Sums of squares for a spin-½ chain with XXZ, ZXX, XZ, ZX and X terms

Each site n ∈ ℤ has a spin ½, with Pauli matrices Xₙ, Yₙ, Zₙ, and

H = Σₙ [−XₙXₙ₊₁Zₙ₊₂ − ZₙXₙ₊₁Xₙ₊₂ − XₙZₙ₊₁ − ZₙXₙ₊₁ + Xₙ].

Bound the ground-state energy per site, e, by writing H as a constant plus squares.

Bounds are rounded outwards (lower ones down, upper ones up), but values after ≈ are rounded to the nearest. Gaps come from the printed numbers.

Term by term, e ≥ −5. Anticommuting terms do better, with a term shared among its translates where that helps: (−X₁Z₂ + X₂)² = 2, (−0.5Z₁X₂X₃ − 0.5Z₂X₃X₄ − Z₃X₄)² = 1.5 and (−(1/3)X₁X₂Z₃ − (1/3)X₂X₃Z₄ − (1/3)X₃X₄Z₅)² = 1/3, so e ≥ −√2 − √1.5 − √(1/3) ≥ −3.217.

A square A†A has a nonnegative mean, and a Pauli string's lies in [−1, 1]. Write ≃ for equality once summed over translates.
A = 3 − 2Z₁X₂ − 2Z₂X₃X₄ has A†A = 17 − 12Z₁X₂ − 12Z₂X₃X₄ ≃ 17 − 12Z₁X₂ − 12Z₁X₂X₃.
B = 1 + X₁ − X₂Z₃ − X₁X₂Z₃ has B†B = 4 + 4X₁ − 4X₂Z₃ − 4X₁X₂Z₃ ≃ 4 + 4X₁ − 4X₁Z₂ − 4X₁X₂Z₃.
The summand of H is then ≃ (1/12) A†A + (1/4) B†B − 29/12, so e ≥ −29/12 ≈ −2.4167.

A better choice:
C = 12 + Z₃ + 2X₂X₃ − 6Z₂X₃ − 6Z₃X₄ − 5Z₁X₂X₃ − 4Z₂X₃X₄ − 4Z₃X₄X₅ has C†C = 278 − 20Z₁ + 24Z₃ + 36X₄ + 48X₅ + 48X₂X₃ − 144Z₂X₃ − 144Z₃X₄ − 8X₄X₅ − 120Z₁X₂X₃ − 96Z₂X₃X₄ − 96Z₃X₄X₅ ≃ 278 + 84X₁ + 4Z₁ + 40X₁X₂ − 288Z₁X₂ − 312Z₁X₂X₃.
D = 10 + 3X₁ + 3X₂ − 3X₁X₂ − 6X₂Z₃ − 6X₃Z₄ − 6X₁X₂Z₃ − 6X₂X₃Z₄ has D†D = 271 + 114X₁ + 114X₂ − 42X₁X₂ − 156X₂Z₃ − 156X₃Z₄ − 156X₁X₂Z₃ − 156X₂X₃Z₄ ≃ 271 + 228X₁ − 42X₁X₂ − 312X₁Z₂ − 312X₁X₂Z₃.
The summand of H is then ≃ (1/312) C†C + (1/312) D†D − 183/104 − (1/78) Z₁ + (1/156) X₁X₂ − (1/13) Z₁X₂, so e ≥ −183/104 − 1/78 − 1/156 − 1/13 = −193/104 ≈ −1.8558.

Matrix-product states of bond dimension χ give e ≤ −1.617 (χ = 2 to 32). From its unrounded means, the best has ⟨C†C⟩ = 43 and ⟨D†D⟩ = 11. With their weights these contribute 0.138 + 0.035 = 0.173 to its excess of about 0.239 over −193/104, and the leftover strings the rest. The best product state found has −1.5906, which puts the correlation energy at about 0.0264. Gaps to −1.617 below are fractions of that.

A semidefinite program finds the best squares built from all strings, of limited length, in a window of sites, with leftover terms of H bounded by their size:

most factors | most sites spanned | window | strings | e ≥ | gap | time
1 | 1 | 4 | 13 | −4.189 | 97× | 0.02 s
1 | 1 | 12 | 37 | −4.185 | 97× | 0.03 s
2 | 2 | 4 | 40 | −1.965 | 13× | 0.04 s
2 | 2 | 10 | 112 | −1.949 | 13× | 0.4 s
2 | 3 | 6 | 100 | −1.686 | 261% | 0.2 s
3 | 3 | 4 | 112 | −1.700 | 314% | 0.2 s
3 | 3 | 6 | 208 | −1.631 | 53% | 3 s
2 | 3 | 10 | 184 | −1.676 | 223% | 2 s

So −1.631 ≤ e ≤ −1.617. The lower bound comes from the row (3, 3, 6), by a separate certificate that is not printed. The row (2, 3, 6) falls from −1.686 to −1.740 when the squares may not use Zₙ anywhere, −1.725 without Xₙ, −1.721 without XₙXₙ₊₁, −1.718 without ZₙXₙ₊₂, −1.718 without XₙZₙ₊₂, −1.695 without ZₙXₙ₊₁, −1.694 without YₙXₙ₊₁ and −1.694 without XₙYₙ₊₁. Other strings, which it uses no more than these, were not tested.

uncertified mean | best row's optimum | trial state
XₙXₙ₊₁Zₙ₊₂ | 0.259 | 0.201
ZₙXₙ₊₁Xₙ₊₂ | 0.259 | 0.201
XₙZₙ₊₁ | 0.436 | 0.448
ZₙXₙ₊₁ | 0.436 | 0.448
Xₙ | −0.239 | −0.319
Zₙ | −0.380 | −0.448
XₙXₙ₊₁ | −0.315 | −0.362